A moment bootstrap for the Emery model on the Cu₂O₃ ladder

Spin-½ holes move on an infinite one-dimensional lattice with sites A, B, C, D and E in each cell. A and B are copper, and the rest oxygen. Each cell's bonds, with the far end's cell offset in brackets, are of two types:
  α (Cu–O): A–C, B–D, C–A(1), D–B(1)
  β (Cu–O): A–E, B–E
Coordination numbers are 3 for A and B, and 2 for C, D and E.

  H = −Σ_bonds t T_ij + Σ_sites [U d_i + ε n_i],

with T_ij = Σ_σ (c†_iσ c_jσ + h.c.), n_i = n_i↑ + n_i↓ and d_i = n_i↑ n_i↓. Here t = 1; U = 8, ε = 0 on A and B; U = 4, ε = 1 on C, D and E. There are n = 3/10 holes per site, or 3/2 per cell, and e is the ground-state energy per site. Which families of operators raise the lower bound on e most?

Bounds on e are rounded outwards (lower ones down, upper ones up), and a tiny safety margin can shift even round values. Gaps and percentages come from the rounded bounds.

For any operators O_a, the matrix ⟨O_a† O_b⟩ is positive semidefinite. The expectation values (moments) of a ground state averaged over the symmetries of H obey this. So the least energy of all symmetric moments that do, and that have the given density, is a lower bound, which a sum of squares certifies. Sites are named by position, so B1 is site B of cell 1. The equations of motion
  [c↑(A1), H] = −[c↑(C0) + c↑(C1) + c↑(E1)] + 8 n↓(A1) c↑(A1),
  [c↑(C0), H] = −[c↑(A0) + c↑(A1)] + c↑(C0) + 4 n↓(C0) c↑(C0),
  [c↑(E0), H] = −[c↑(A0) + c↑(B0)] + c↑(E0) + 4 n↓(E0) c↑(E0)
suggest which O to try.

Positive density matrices on single bonds, kept throughout, give e ≥ −0.60001. At that optimum the amplitudes g = ⟨c†_i↑ c_j↑⟩ around site A have Σg² = 2 × 0.15001² + 0.14997² ≈ 0.067, within Pauli's limit ⟨n↑⟩(1 − ⟨n↑⟩) = 0.225 × 0.775 ≈ 0.174. Operators are taken from windows: those of radius 0 to 4, counted in bonds, around the site C0 hold 1, 3, 7, 11 and 18 sites. Taking as O every c_i and c†_i in the largest window gives −0.53469. That optimum has Σg² = 2 × 0.144² + 0.119² ≈ 0.056. The site is empty, spin up, spin down or doubly occupied with probabilities 0.542, 0.229, 0.229 and 0, for which Cauchy–Schwarz allows 0.229(√0.542 + √0)² ≈ 0.124. Adding b_iσ = (2n_i,−σ − 1)c_iσ gives −0.52090. With windows of radius 0, 1, 2, 3 and 4 this bound is −0.60001, −0.60001, −0.57980, −0.52631 and −0.52090.

Upper bounds come from trial states. Uncorrelated sites, filled at random so as to minimize just the on-site terms, have energy 0. A Hartree–Fock state (local spins up to 0.24, a net spin of 0.15 per site) gives e ≤ −0.44321. Matrix-product states of bond dimension 16, 40 and 100 give e ≤ −0.45174, −0.45971 and −0.46173. A gap is the distance from a lower bound to −0.46173, relative to the energy 0.46173 gained over the uncorrelated sites.

Each round now tries every remaining family and keeps the best. One-site operators fill the window of radius 3, and the others that of radius 2, which has 6 bonds. Here a pair i, j is a bond; a triple i, j, k is any three connected sites; l is two bonds from i; ñ_i = n_i − 1; S is the spin. Adjoints and all spin components are included. The 3-site ρ is the density matrix of the sites A0 B0 E0, A0 C0 E0, A0 C0 A1 and C0 A1 C1. A ground state also has ⟨[H, O]⟩ = 0, which is tried for number-conserving O of low degree whose equation needs no new moments. Each entry is the rise of the rounded lower bound, in percent of the distance 0.05917 from −0.52090 to the upper bound, and 0 stands for anything under 0.05.
family | new moments at first | round 1 | round 2 | round 3 | round 4 | round 5 | round 6
{n_i, n_i², S_i, c†_i c_j} | 165 | 0 | 0.4 | 0.2 | 0.4 | 0.1 | 0.1
{c_i c_i, c_i c_j} | 53 | 0 | 0 | 0 | 0 | 0 | 0
ñ_i c_j | 158 | 12.5 | 2.7 | 2.0 | 0.9 | 0.5 | kept
S_i c_j | 176 | 32.9 | kept | kept | kept | kept | kept
c†_i c_j c_j | 157 | 0.6 | 2.3 | 2.8 | 1.7 | kept | kept
S_i S_j | 21 | 0 | 0 | 0 | 0 | 0 | 0
S_i b_j | 176 | 29.0 | 1.8 | 1.8 | 0.5 | 0.4 | 0.4
c_i c_j c_k | 91 | 0 | 0 | 0 | 0 | 0 | 0
S_i c_l | 226 | 9.0 | 7.3 | kept | kept | kept | kept
3-site ρ | 215 | 1.1 | 6.2 | 3.8 | kept | kept | kept
⟨[H, O]⟩ = 0 | 0 | 0.5 | 0.3 | 0.1 | 0.8 | 0.4 | 1.0
Once S_i c_j is in, the gain from 3-site ρ grows from 1.1% to 6.2%. Once S_i c_j is in, the gain from c†_i c_j c_j grows from 0.6% to 2.3%. Most of what S_i b_j offered in round 1 is also supplied by S_i c_j. Most of what ñ_i c_j offered in round 1 is also supplied by S_i c_j.

In the ladder each row adds to those above it. The last columns are some uncertified means at one optimum. Sums and limits use their unrounded values.
added | moments | largest matrix | seconds for this solve alone | lower bound | gap | n_i on C and D | T_ij on α | T_ij on β | S_i·S_j on α | S_i·S_j on β | Σg² | its Cauchy–Schwarz limit
bonds only | 26 | 4 | <0.1 | −0.60001 | 30% | 0.200 | 0.600 | 0.600 | 0.000 | 0.000 | 0.067 | 0.124
c_i | 56 | 18 | <0.1 | −0.53469 | 16% | 0.209 | 0.577 | 0.475 | −0.003 | −0.005 | 0.056 | 0.124
b_i | 129 | 36 | <0.1 | −0.52090 | 13% | 0.214 | 0.571 | 0.461 | −0.017 | −0.032 | 0.054 | 0.129
S_i c_j | 305 | 48 | 0.2 | −0.50144 | 8.6% | 0.197 | 0.521 | 0.522 | −0.002 | −0.007 | 0.051 | 0.136
S_i c_l | 595 | 62 | 0.6 | −0.49713 | 7.7% | 0.194 | 0.512 | 0.535 | −0.011 | −0.010 | 0.051 | 0.137
3-site ρ | 766 | 62 | 0.9 | −0.49488 | 7.2% | 0.195 | 0.513 | 0.528 | −0.011 | −0.007 | 0.050 | 0.138
c†_i c_j c_j | 960 | 74 | 1 | −0.49390 | 7.0% | 0.195 | 0.512 | 0.527 | −0.009 | −0.004 | 0.050 | 0.138
ñ_i c_j | 1191 | 86 | 2 | −0.49360 | 6.9% | 0.195 | 0.512 | 0.528 | −0.009 | −0.004 | 0.050 | 0.138
⟨[H, O]⟩ = 0 | 1191 | 86 | 2 | −0.49302 | 6.8% | 0.193 | 0.511 | 0.530 | −0.010 | −0.005 | 0.050 | 0.139
all the others at once | 1777 | 98 | 4 | −0.49270 | 6.7% | 0.193 | 0.510 | 0.531 | −0.010 | −0.005 | 0.050 | 0.139

From the bound −0.49302 after round 6, leaving out c_i costs 0.01395; S_i c_j costs 0.00733; S_i c_l costs 0.00357; b_i costs 0.00269; 3-site ρ costs 0.00098; c†_i c_j c_j costs 0.00087; ñ_i c_j costs 0.00062; ⟨[H, O]⟩ = 0 costs 0.00058.

The gap 0.03097 of the best bound splits among the terms of H by the difference of their uncertified means:
term | coefficient per site | mean in the bound | in the best trial state | part of the gap
d_i on A and B | 3.2 | 0.00205 | 0.00281 | 0.0024
d_i on C and D | 1.6 | 0.00174 | 0.00294 | 0.0019
n_i on C and D | 0.4 | 0.19331 | 0.20395 | 0.0043
d_i on E | 0.8 | 0.00113 | 0.00125 | 0.0001
n_i on E | 0.2 | 0.20243 | 0.17471 | −0.0055
T_ij on α bonds | −0.8 | 0.51036 | 0.51642 | −0.0048
T_ij on β bonds | −0.4 | 0.53117 | 0.44956 | 0.0326

Result: −0.49270 ≤ e ≤ −0.46173, a gap of 6.7%. The best mean-field energy found, −0.44321, is too high by 0.01852 to 0.04949.